Moments of a positive wave function for a quartic-plus-sextic potential in two dimensions

(a) A particle in two dimensions has H = −∇² + V with V = r⁶/4 + r⁴ (ħ²/2m = 1). E₀ is its lowest energy with angular momentum ℓ = 1. Enclose E₀ by the method of Handy and Bessis, with no trial state.
(b) As in (a), with ℓ = 2.

Bounds are rounded outwards (lower ones down, upper ones up). Gaps and percentages come from the rounded numbers as printed.

(a) Writing ψ = re^(iθ)f(r) makes f a radial function in 4 dimensions, with ∇²f = f″ + 3f′/r and weight r³.

The lowest eigenfunction f is positive, so μₙ = (r²ⁿ e^(−r⁴/8 − r²/2), f) are moments of a positive measure; set μ₀ = 1. Moving H onto the test function gives Eμₙ = (H(r²ⁿ e^(−r⁴/8 − r²/2)), f), which fixes each next moment.

Eμ₀ = 4μ₀ + 2μ₁ gives μ₁ = (E − 4)/2. Now μ₁ ≥ 0, that is E ≥ 4.

Eμ₁ = −8μ₀ + 8μ₁ + 4μ₂ gives μ₂ = (E² − 12E + 48)/8. By Cauchy–Schwarz, μ₀μ₂ − μ₁² ≥ 0, that is −E² + 4E + 16 ≥ 0. Its real zeros are near −2.47 and 6.4721. It is negative for E ≥ 6.48, so E₀ < 6.48.

Eμ₂ = −24μ₁ + 12μ₂ + 6μ₃ gives μ₃ = (E³ − 24E² + 288E − 960)/48. By Cauchy–Schwarz, μ₁μ₃ − μ₂² ≥ 0, that is −E⁴ + 16E³ + 48E² − 768E + 768 ≥ 0. Its real zeros are near −7.25, 1.10, 5.9276 and 16.2. It is negative on [4, 5.92], so E₀ > 5.92.

Eμ₃ = −48μ₂ + 16μ₃ + 8μ₄ gives μ₄ = (E⁴ − 40E³ + 960E² − 9024E + 29184)/384. By Cauchy–Schwarz, μ₂μ₄ − μ₃² ≥ 0, that is −E⁶ + 36E⁵ − 144E⁴ − 4416E³ + 34560E² − 138240E + 516096 ≥ 0. Its real zeros are near −12.0, 6.16728, 15.1 and 25.2. It is negative on [6.168, 6.48], so E₀ < 6.168.

So 5.920 ≤ E₀ ≤ 6.168, a gap of 4.1% of the height above the bottom of the well. Numerically (uncertified) E₀ ≈ 6.0844. On the same scale the lower bounds 4.000 and 5.920 miss it by 34% and 2.7%, and the upper bounds 6.480 and 6.168 by 6.5% and 1.4%.

(b) Writing ψ = r²e^(2iθ)f(r) makes f a radial function in 6 dimensions, with ∇²f = f″ + 5f′/r and weight r⁵.

Eμ₀ = 6μ₀ + 3μ₁ gives μ₁ = (E − 6)/3. Now μ₁ ≥ 0, that is E ≥ 6.

Eμ₁ = −12μ₀ + 10μ₁ + 5μ₂ gives μ₂ = (E² − 16E + 96)/15. By Cauchy–Schwarz, μ₀μ₂ − μ₁² ≥ 0, that is −E² + 6E + 54 ≥ 0. Its real zeros are near −4.94 and 10.9373. It is negative for E ≥ 10.94, so E₀ < 10.94.

Eμ₂ = −32μ₁ + 14μ₂ + 7μ₃ gives μ₃ = (E³ − 30E² + 480E − 2304)/105. By Cauchy–Schwarz, μ₁μ₃ − μ₂² ≥ 0, that is −E⁴ + 22E³ + 82E² − 2208E + 2304 ≥ 0. Its real zeros are near −10.1, 1.10, 9.7881 and 21.2. It is negative on [6, 9.78], so E₀ > 9.78.

Eμ₃ = −60μ₂ + 18μ₃ + 9μ₄ gives μ₄ = (E⁴ − 48E³ + 1440E² − 17664E + 81792)/945. By Cauchy–Schwarz, μ₂μ₄ − μ₃² ≥ 0, that is −E⁶ + 46E⁵ − 306E⁴ − 8256E³ + 100416E² − 562176E + 3594240 ≥ 0. Its real zeros are near −15.1, 10.5284, 19.4 and 29.4. It is negative on [10.53, 10.94], so E₀ < 10.53.

So 9.78 ≤ E₀ ≤ 10.53, a gap of 7.3% of the height above the bottom of the well. Numerically (uncertified) E₀ ≈ 10.211. On the same scale the lower bounds 6.00 and 9.78 miss it by 41% and 4.2%, and the upper bounds 10.94 and 10.53 by 7.1% and 3.1%.